Weighted Anderson clusters for the spin-(½, 1, ½) Heisenberg three-leg ladder

Each cell n ∈ ℤ has spins aₙ, bₙ and cₙ of lengths ½, 1 and ½ (ħ = 1), and

H = Σₙ [aₙ·aₙ₊₁ + bₙ·bₙ₊₁ + cₙ·cₙ₊₁ + 1.5 (aₙ·bₙ + bₙ·cₙ)].

Bound the ground-state energy per cell, e, by sharing each coupling among its copies in a finite cluster, equally and then optimally.

Gaps and percentage ranges come from the printed, rounded bounds, and the ranges are rounded outwards (lower ends down, upper ends up).

If the translates of K add up to H, then e is at least K's lowest level. All bounds are verified and rounded outwards. On the consecutive sites a₁, b₁, c₁, a₂, b₂, c₂ (written a₁…c₂), equal shares give

K = a₁·a₂ + b₁·b₂ + c₁·c₂ + (3/4) (a₁·b₁ + a₂·b₂ + b₁·c₁ + b₂·c₂).

The sectors of K begin at −4.6624 for total spin 0 (6 multiplets), −3.890 for 1 (13), −2.410 for 2 (11), −0.151 for 3 (5) and 3 for 4 (1). The lowest is a root of 16λ⁴ + 128λ³ + 288λ² + 180λ − 9. So e ≥ −4.663.

On b₁…b₃, equal shares give

K = a₂·a₃ + (1/2) (b₁·b₂ + b₂·b₃) + c₁·c₂ + (3/4) (a₂·b₂ + a₃·b₃ + b₁·c₁ + b₂·c₂).

The lowest sectors of K begin at −3.724 for total spin 0 (13 multiplets), −4.328 for 1 (30), −3.255 for 2 (29) and −1.711 for 3 (17). So e ≥ −4.328.

The lowest multiplet has ⟨a₂·b₂⟩ = −0.68 and ⟨a₃·b₃⟩ = −0.79; ⟨b₁·c₁⟩ = −0.79 and ⟨b₂·c₂⟩ = −0.68. To first order, moving part of a positive coupling to a copy with a higher mean raises the level. Optimizing and rounding gives

K = a₂·a₃ + 0.5 b₁·b₂ + 0.5 b₂·b₃ + c₁·c₂ + 1.25 a₂·b₂ + 0.25 a₃·b₃ + 0.25 b₁·c₁ + 1.25 b₂·c₂.

The lowest sectors of K begin at −3.789 for total spin 0, −4.278 for 1, −3.655 for 2 and −2.705 for 3. So e ≥ −4.278. This cluster's −4.277 in the table below uses the shares before rounding.

Matrix-product states of bond dimension χ give e ≤ −3.667 (χ = 2), −3.809 (χ = 4), −3.923 (χ = 8), −3.950 (χ = 16) and −3.960 (χ = 32 to 48). For 9 of the 17 clusters tried, picked by their results, the table has the lower bound with equal shares, that level's total spin, and the bound with optimized shares. A gap is the distance to −3.960 as a fraction of |e| ≈ 3.960.

cluster | spins | states | equal shares | total spin | gap | optimized | gap | time
a₁…c₂ | 6 | 144 | −4.663 | 0 | 18% | −4.663 | 18% | 0.03 s
b₁…b₃ | 7 | 432 | −4.328 | 1 | 9.3% | −4.277 | 8.0% | 0.05 s
c₁…a₄ | 8 | 576 | −4.415 | 0 | 11% | −4.388 | 11% | 0.1 s
a₁…b₃ | 8 | 864 | −4.306 | ½ | 8.7% | −4.214 | 6.4% | 0.1 s
b₁…c₃ | 8 | 864 | −4.306 | ½ | 8.7% | −4.214 | 6.4% | 0.1 s
b₁…a₄ | 9 | 1728 | −4.206 | 1 | 6.2% | −4.131 | 4.3% | 0.3 s
b₁…b₄ | 10 | 5184 | −4.268 | 0 | 7.8% | −4.117 | 4.0% | 0.6 s
a₁…b₄ | 11 | 10368 | −4.179 | ½ | 5.5% | −4.072 | 2.8% | 1 s
b₁…c₄ | 11 | 10368 | −4.179 | ½ | 5.5% | −4.072 | 2.8% | 1 s

So −4.072 ≤ e ≤ −3.960. The lower bound comes from the row b₁…c₄, whose shares are listed below. Optimized, b₁…a₄ already beats the −4.179 of eleven spins with equal shares. On b₁…a₄ optimizing gains 0.075. With the rest kept equal, reweighting aₙ·aₙ₊₁, bₙ·bₙ₊₁ and cₙ·cₙ₊₁ alone recovers 5% of the unrounded gain; aₙ·bₙ and bₙ·cₙ alone, 94% (separate gains need not add up).

On b₁…c₄, the rounded shares below, listed from left to right, prove e ≥ −4.072. At the optimum, some state of the lowest level gives all copies of a term one mean. The means are uncertified.

term | copies' means at equal shares | new shares | common mean at the optimum | trial state
aₙ·aₙ₊₁ | −0.36, −0.34 | 0.55, 0.45 | −0.342 | −0.297
bₙ·bₙ₊₁ | −1.28, −1.08, −1.22 | 0.25, 0.49, 0.26 | −1.140 | −1.040
cₙ·cₙ₊₁ | −0.34, −0.33, −0.37 | 0.19, 0.49, 0.32 | −0.324 | −0.297
aₙ·bₙ | −0.75, −0.71, −0.84 | 0.53, 0.89, 0.08 | −0.753 | −0.775
bₙ·cₙ | −0.87, −0.67, −0.69, −0.79 | 0.01, 0.62, 0.79, 0.08 | −0.758 | −0.775

The classical energy is −3, so fluctuations deepen it by 32.0 to 35.8%. Linear spin-wave theory gives −3.8619, above [−4.072, −3.960].

With coupling J on aₙ·bₙ and bₙ·cₙ, the cluster b₁…b₃ has these rounded best shares. The upper bounds use χ ≤ 16.

J | equal-share bound | shares of bₙ·bₙ₊₁ | aₙ·bₙ | bₙ·cₙ | e ≥ | e ≤
0.375 | −3.096 | 0.5, 0.5 | 0.3, 0.075 | 0.1, 0.275 | −3.092 | −2.486
0.75 | −3.380 | 0.5, 0.5 | 0.6, 0.15 | 0.2, 0.55 | −3.364 | −2.893
2.25 | −5.521 | 0.5, 0.5 | 11/6, 5/12 | 5/12, 11/6 | −5.441 | −5.194
3 | −6.824 | 0.5, 0.5 | 2.5, 0.5 | 0.5, 2.5 | −6.727 | −6.534